Bounds on the magnetization curve of the mixed-spin (1/2, 1) Heisenberg antiferromagnet on a 1/3-depleted body-centred cubic lattice, J = (1, 1, 1)

Spins 1/2 (A sites) and 1 (B sites) sit on an infinite body-centred cubic lattice with 1/3 of its sites removed. Its 3D cell has four sites (A1, A2, B1, B2), and B2(0,1,0) is B2 shifted by (0,1,0) cells. Each cell's ten bonds form three symmetry classes:
class 1, J₁ = 1: A1–B2, A1–B2(0,1,0), A2–B1, A2–B1(0,−1,0) (making chains)
class 2, J₂ = 1: A1–A2(0,0,−1), A1–A2(0,1,−1) (making chains)
class 3, J₃ = 1: A1–B1, A1–B1(1,0,0), A2–B2, A2–B2(−1,0,0) (making chains)
H = Σ J Sᵢ·Sⱼ − h Σ Sᶻᵢ counts each bond once, with ħ = 1. Bound the ground-state energy per site e at every h ≥ 0, and the field h* at which all spins become polarized.

Decimal bounds and ranges are rounded outwards (lower ends down, upper ends up). Gaps come from the rounded bounds.

Let c₁, c₂, c₃ be the mean of ⟨S·S⟩ over each class, and m that of ⟨Sᶻ⟩, which by site letter is m = (1/2)m(A) + (1/2)m(B). Then e = c₁ + (1/2)c₂ + c₃ − hm. A piece with total spin T has Tᶻ ≤ T, so any rising line under its levels, plotted against T, is an operator inequality in Tᶻ. Averaged over the piece's symmetry copies, it holds for these means in any state. S₁, S₂, … are a piece's spins as listed, and a sum of spins shares its letter with its quantum number.

The bond A1–B2 has levels −1, 1/2 at T = 1/2, 3/2, so c₁ ≥ max[−1, (3/2)m(A) + (3/2)m(B) − 7/4].
The bond A1–A2(0,0,−1) has levels −3/4, 1/4 at T = 0, 1, so c₂ ≥ max[−3/4, 2m(A) − 3/4].
The bond A1–B1 likewise gives c₃ ≥ max[−1, (3/2)m(A) + (3/2)m(B) − 7/4].
(a) On the six-arm star {A1, A2(0,0,−1), A2(0,1,−1), B1, B2, B1(1,0,0), B2(0,1,0)}, K = S₂+…+S₇ and T = S₁+K give S₁·K = (1/2)T(T+1) − (1/2)K(K+1) − 3/8. Its lowest level for each T is −1, −3/2, −2, −5/2, −3, 5/2 at T = 1/2, 3/2, 5/2, 7/2, 9/2, 11/2, and Tᶻ averages to 3m(A) + 4m(B). So
  2c₁ + 2c₂ + 2c₃ ≥ max[−3, (33/2)m(A) + 22m(B) − 111/4].
(b) On the square {A1, A2, B1, B2} (opposite corners first), K = S₁+S₂, L = S₃+S₄ and T = K+L give K·L = (1/2)T(T+1) − (1/2)L(L+1) − (1/2)K(K+1). Its lowest level for each T is −2, −3, −1, 2 at T = 0, 1, 2, 3, and Tᶻ averages to 2m(A) + 2m(B). So
  2c₁ + 2c₃ ≥ max[−3, 4m(A) + 4m(B) − 5, 6m(A) + 6m(B) − 7].
(c) On the two-arm star {A1, A2(0,0,−1), A2(0,1,−1)}, K = S₂+S₃ and T = S₁+K give S₁·K = (1/2)T(T+1) − (1/2)K(K+1) − 3/8. Its lowest level for each T is −1, 1/2 at T = 1/2, 3/2, and Tᶻ averages to 3m(A). So
  2c₂ ≥ max[−1, (9/2)m(A) − 7/4].
(d) On the four-arm star {A1, B1, B2, B1(1,0,0), B2(0,1,0)}, K = S₂+S₃+S₄+S₅ and T = S₁+K give S₁·K = (1/2)T(T+1) − (1/2)K(K+1) − 3/8. Its lowest level for each T is −1, −3/2, −2, −5/2, 2 at T = 1/2, 3/2, 5/2, 7/2, 9/2, and Tᶻ averages to m(A) + 4m(B). So
  2c₁ + 2c₃ ≥ max[−5/2, (9/2)m(A) + 18m(B) − 73/4].

Minimizing e under these, with c₁ ≤ 1/2, c₂ ≤ 1/4, c₃ ≤ 1/2, |m(A)| ≤ 1/2 and |m(B)| ≤ 1, gives a broken line:
h | optimal c₁, c₂, c₃ | optimal m(A), m(B) | e ≥
0 to 2 | −7/16, −1/4, −13/16 | 1/4, 3/8 | −11/8 − (5/16)h
2 to 4 | −3/8, −1/2, −5/8 | 1/8, 5/8 | −5/4 − (3/8)h
4 to 6 | −1/4, −1/2, −1/4 | 1/8, 7/8 | −3/4 − (1/2)h
6 to 70/9 | −17/128, −1/2, −17/128 | 1/8, 61/64 | −33/64 − (69/128)h
above 70/9 | 1/2, 1/4, 1/2 | 1/2, 1 | 9/8 − (3/4)h
As e is concave in h, and its slope is at least −3/4, only the corners need proof, each by a positive combination of the inequalities:
  h = 0: e = (1/2)(c₁ + c₂ + c₃) + (1/2)(c₁ + c₃) ≥ −3/4 − 5/8 = −11/8
  h = 2: e = (1/2)(c₁ + c₂ + c₃) + (1/2)(c₁ + c₃ − 2m(A) − 2m(B)) ≥ −3/4 − 5/4 = −2
  h = 4: e = (c₁ + c₃ − 2m(A) − 2m(B)) + (1/2)c₂ ≥ −5/2 − 1/4 = −11/4
  h = 6: e = (1/2)(2c₁ − 3m(A) − 3m(B)) + (1/2)(2c₃ − 3m(A) − 3m(B)) + (1/2)c₂ ≥ −7/4 − 7/4 − 1/4 = −15/4
  h = 70/9: e = (23/54)(2c₁ − 3m(A) − 3m(B)) + (1/2)(c₂ − 2m(A)) + (23/54)(2c₃ − 3m(A) − 3m(B)) + (1/27)(4c₁ + 4c₃ − 9m(A) − 36m(B)) ≥ −161/108 − 3/8 − 161/108 − 73/54 = −113/24

Trial states give upper bounds. In the cone state the spins have azimuth 0° at A1, 0° at A2, 180° at B1, 180° at B2, advancing by 0°, 0° and 180° per cell along the axes, and one polar angle θ. So e ≤ −(9/8) sin²θ + (9/8) cos²θ − (3/4)h cos θ, which is least at cos θ = (1/6)h, up to 1.
State 1 has A1 and A2 down and the rest up: c₁ = −1/2, c₂ = 1/4, c₃ = −1/2 and m = 1/4, so e ≤ −7/8 − (1/4)h.
State 2 has A1 down and the rest up: c₁ = 0, c₂ = −1/4, c₃ = 0 and m = 1/2, so e ≤ −1/8 − (1/2)h.
State 3 has all spins up: c₁ = 1/2, c₂ = 1/4, c₃ = 1/2 and m = 3/4, so e ≤ 9/8 − (3/4)h.

The pieces are added one at a time below. Gaps are relative to 1.125, the size of the trial energy at h = 0. The last column is what the inequalities allow once e is at most the trial energy, before that is rounded.
h | e ≥ from bonds | with (a) | with (b) | with (c) | with (d) | e ≤ | gap | m over its saturated value
0 | −2.375 | −1.625 | −1.500 | −1.500 | −1.375 | −1.125 (cone) | 22% | ≤ 0.55
2 | −2.875 | −2.209 | −2.000 | −2.000 | −2.000 | −1.375 (state 1) | 56% | ≤ 0.77
4 | −3.375 | −2.959 | −2.875 | −2.750 | −2.750 | −2.125 (state 2) | 56% | 0.25 to 0.92
6 | −3.875 | −3.875 | −3.875 | −3.750 | −3.750 | −3.375 (state 3) | 33% | 0.45 to 1.00

Above h = 70/9 the lower bound equals the polarized state's energy, so h* ≤ 70/9. The cone is lower than that state up to h = 6. Small tilts εu, with u = 3, 3, −1, −1 on A1, A2, B1, B2 and reversed with each step along the third axis, do better. As Σ(uᵢ − uⱼ)² is 64, 72 and 64 by class, they change a cell's energy by ε²/2 times hΣSᵢuᵢ² − ΣJSᵢSⱼ(uᵢ − uⱼ)² = 11h − 82, which is negative for h < 82/11. So 7.454 ≤ h* ≤ 7.778.